The best order of 8 unequal inverse-square repellers in a linear harmonic trap

8 classical particles move on the x axis: 3 of kind A (charge q = 1, trap energy x²), 2 of kind B (charge q = 4, trap energy 1.5x²) and 3 of kind C (charge q = 4, trap energy 2x²). A pair at distance r adds qq′/r². Find the order in the ground state, and enclose its energy E₀.

Bounds, including the cost of other orders, are rounded outwards (lower ones down, upper ones up), and the closest rival's energy down and its slack up. Percentages come from the printed bounds.

Clusters first. Write each trap energy as kx²/2. The k total 24, so Lagrange's identity bounds the trap energy below by Σ_pairs kk′r²/48, and each pair can be minimized alone.
pair | number | energy | best r | minimum
AA | 3 | (1/12)r² + 1/r² | 1.861 | 0.5774
AB | 6 | (1/8)r² + 4/r² | 2.378 | 1.4142
AC | 9 | (1/6)r² + 4/r² | 2.213 | 1.6330
BB | 1 | (3/16)r² + 16/r² | 3.039 | 3.4641
BC | 6 | (1/4)r² + 16/r² | 2.828 | 4.0000
CC | 3 | (1/3)r² + 16/r² | 2.632 | 4.6188
So E₀ ≥ 66.23. The sum of a triple's three such pair energies has the minimum (certified as below) AAA 2.121 (×1), AAB 3.956 (×6), AAC 4.524 (×9), BAB 6.928 (×3), BAC 7.872 (×18), CAC 8.944 (×9), BCB 13.416 (×3), BCC 15.093 (×6), CCC 16.971 (×1). Each pair lies in 6 triples, and dividing the total by 6 gives E₀ ≥ 76.22. The 70 clusters of 4, divided by 15, give 85.82. The 56 clusters of 5, divided by 20, give 94.53.

In a fixed order each pair energy is convex in x′ − x, so it lies above its tangent at trial positions, a constant force 2qq′/r³. The particles then decouple. With G the net force on one from the others, minimizing kx²/2 − Gx gives E ≥ E_trial − Σ (kx − G)²/(2k) for that whole order. Take BCAACACB at −3.572, −2.042, −1.146, −0.572, 0.265, 1.135, 2.056, 3.588. For each later particle, a row gives the distance, the pair energy and the force on that particle.
B₁ | 1.53, 6.83498, 8.935 | 2.426, 0.67964, 0.56 | 3, 0.44444, 0.296 | 3.837, 1.08677, 0.566 | 4.707, 0.18054, 0.077 | 5.628, 0.50514, 0.18 | 7.16, 0.3121, 0.087
C₂ | 0.896, 4.98246, 11.122 | 1.47, 1.85108, 2.518 | 2.307, 3.00625, 2.606 | 3.177, 0.3963, 0.249 | 4.098, 0.95274, 0.465 | 5.63, 0.50478, 0.179
A₃ | 0.574, 3.03512, 10.575 | 1.411, 2.00912, 2.848 | 2.281, 0.1922, 0.169 | 3.202, 0.39014, 0.244 | 4.734, 0.17849, 0.075
A₄ | 0.837, 5.70964, 13.643 | 1.707, 0.34319, 0.402 | 2.628, 0.57917, 0.441 | 4.16, 0.23114, 0.111
C₅ | 0.87, 5.28471, 12.149 | 1.791, 4.98803, 5.57 | 3.323, 1.44897, 0.872
A₆ | 0.921, 4.71564, 10.24 | 2.453, 0.66476, 0.542
C₇ | 1.532, 6.81714, 8.9
particle | G | kx | slack
B₁ | −10.701 | −10.716 | 3.75×10⁻⁵
C₂ | −8.204 | −8.168 | 0.000162
A₃ | −2.229 | −2.292 | 0.000992
A₄ | −1.208 | −1.144 | 0.00102
C₅ | 1.072 | 1.06 | 1.80×10⁻⁵
A₆ | 2.264 | 2.27 | 9.00×10⁻⁶
C₇ | 8.24 | 8.224 | 3.20×10⁻⁵
B₈ | 10.766 | 10.764 | 6.67×10⁻⁷
The rows' pair energies sum to 10.04361 + 11.69361 + 5.80507 + 6.86314 + 11.72171 + 5.3804 + 6.81714, and the trap adds 58.31237. The minimum for BCAACACB is therefore in [116.6347, 116.6371].

trial for BCAACACB | lower | upper | gap/E₀
equal spacing 1 from −3.5, matched to the equilibrium | −316 | 133 | 385%
equilibrium rounded to 0.1 | 75 | 118 | 37%
equilibrium rounded to 0.01 | 116.23 | 116.65 | 0.36%
equilibrium rounded to 0.001 | 116.6347 | 116.6371 | 0.0021%
Measured from the final upper bound, the cluster bounds leave 43%, 35%, 26% and 19%.

The closest rival, BCAAACCB, taken at −3.56, −2.04, −1.15, −0.59, −0.04, 0.8, 2.08, 3.62, has the unbalanced forces −0.143, 0.269, −0.021, −0.029, 0.247, −0.547, 0.31, −0.064, so it can't go below its energy less its slack, 117.174 − 0.079 = 117.095. Certifying all 280 orders (up to reflection) at their equilibria, in interval arithmetic, took 1.1 s. The table has the lowest 14 and the highest two.
rank | order | spacings | E, at least
1 | BCAACACB | 1.53, 0.90, 0.57, 0.84, 0.87, 0.92, 1.53 | 116.6370
2 | BCAAACCB | 1.53, 0.89, 0.56, 0.55, 0.83, 1.29, 1.54 | 117.172
3 | BACACACB | 1.12, 0.94, 0.88, 0.86, 0.87, 0.92, 1.53 | 117.195
4 | BACAACCB | 1.12, 0.94, 0.86, 0.56, 0.84, 1.29, 1.54 | 117.526
5 | BACCAACB | 1.12, 0.94, 1.24, 0.84, 0.57, 0.90, 1.53 | 117.79
6 | BAACACCB | 1.09, 0.63, 0.87, 0.86, 0.87, 1.29, 1.54 | 118.20
7 | BACACCAB | 1.12, 0.94, 0.88, 0.86, 1.24, 0.94, 1.12 | 118.38
8 | BAACCACB | 1.09, 0.63, 0.87, 1.22, 0.87, 0.92, 1.53 | 118.49
9 | BAAACCCB | 1.08, 0.61, 0.58, 0.84, 1.22, 1.29, 1.53 | 119.44
10 | BAACCCAB | 1.09, 0.63, 0.87, 1.22, 1.24, 0.94, 1.12 | 119.72
11 | BBACAACC | 1.50, 0.94, 0.87, 0.83, 0.57, 0.88, 1.43 | 120.06
12 | BBAACACC | 1.50, 0.91, 0.58, 0.84, 0.86, 0.90, 1.43 | 120.15
13 | BBACACAC | 1.50, 0.94, 0.88, 0.86, 0.87, 0.91, 1.04 | 120.46
14 | BBCAAACC | 1.50, 1.31, 0.84, 0.55, 0.55, 0.87, 1.43 | 120.50
279 | AACCBBCA | 0.73, 0.93, 1.24, 1.20, 1.22, 1.28, 1.05 | 137.14
280 | AACBBCCA | 0.72, 0.92, 1.22, 1.20, 1.21, 1.29, 1.06 | 137.90
The first equilibrium's energy is at most 116.6371. So 116.6370 ≤ E₀ ≤ 116.6371, and the ground state is BCAACACB. Any inequivalent order costs at least 0.53 more, about 0.45% of E₀.